The dipole polarizability of a two-scale Coulomb well, in three dimensions

One particle moves in the 3D continuum with H = −½∇² + V and V = −1/(4r) + [15/32 − 3/(4r)]/[1 + (1/4) exp(3r/4)]. The positive function ψ = exp(−r) + (1/4) exp(−r/4) solves Hψ = Eψ with E = −1/32, and so is the ground state. For W = r cos θ, bound α = 2⟨Wψ|(H − E)⁻¹|Wψ⟩/⟨ψ|ψ⟩ from both sides, using only averages in ψ. Bounds are rounded outwards. Widths are taken from the printed bounds; other table entries, intermediate steps and diagnostics use unrounded values.

As an exception, percentages come from the printed numbers.

The density ψ² has ⟨r⟩ = 38019/8810, ⟨r²⟩ = 658527/22025, ⟨r³⟩ ≈ 282.408 and ⟨r⁴⟩ ≈ 3315.05. With u = rψ′/ψ, ⟨u²⟩ = 59163/22025, ⟨u²r⟩ = 895179/44050 and ⟨u²r²⟩ ≈ 218.218, and by parts ⟨2urᵏ⟩ = −(k + 3)⟨rᵏ⟩. The angular factor Y = cos θ has mean square 1/3, and −r²∇²Y = 2Y.

For a trial response Fψ, the energy above E is ½⟨|∇F|²⟩, so Hylleraas's principle reads α ≥ ⟨4FW − |∇F|²⟩. With F = f(r)Y this is (1/3)⟨4fr − f′² − 2f²/r²⟩. The best multiple of r gives Kirkwood's α ≥ (1/3)×(1317054/22025)²/3 ≈ 397.3. Adding r² gives the matrix [3, 76038/4405; 76038/4405, 3951162/22025] and source v = (59.7981, 564.817), so f = 4.070 r + 2.757 r² and α ≥ (1/3)×1800.49 ≈ 600.16.

From above, take any flow J that carries the induced charge, −∇·(ψ²J) = 2ψ²W. Then ⟨4FW − |∇F|²⟩ = ⟨|J|² − |J − ∇F|²⟩, so α ≤ ⟨|J|²⟩ (Thomson's principle), with no need for a gap. For J = aY r̂ + br∇Y, any a(r) fixes 2b = 2r² + ra′ + (2 + 2u)a, and α ≤ (1/3)⟨a² + 2b²⟩. A purely angular flow gives α ≤ (2/3)⟨r⁴⟩ ≈ 2211. For a = c, the bound is (1/6)[13260.2 − 2×(3951162/22025)c + Bc²], with B = 4×(59163/22025) − 6 = 104502/22025. At c = 658527/17417 it is α ≤ 1080. Two terms have B = [4.74470, 29.5023; 29.5023, 304.788] and the source 3v, so a = 8.141 + 4.771 r and α ≤ 619.14.

With n terms on each side (powers 1, 2, 3, 4, … in f, and one lower in a):
n | ms | α ≥ | α ≤ | width/α
1 | 1 | 390 | 1080 | 114%
2 | 3 | 600 | 620 | 3.3%
3 | 4 | 603.2 | 610.5 | 1.2%
4 | 9 | 603.5 | 606.6 | 0.51%
6 | 20 | 603.6 | 605.5 | 0.31%
8 | 32 | 603.9 | 605.1 | 0.20%
12 | 78 | 604.06 | 604.17 | 0.018%

Before rounding, the width is exactly ⟨|J − ∇F|²⟩. The flow accounts for 69% of it at n = 1 and 79% at n = 2. Kirkwood's value, 397.313, is 34% too low. Read backwards with the last row, Unsöld's α ≤ 2⟨W²⟩/Δ limits the gap Δ from E to this channel's spectrum to at most 0.03300, which says less than the continuum's threshold, 1/32 above E.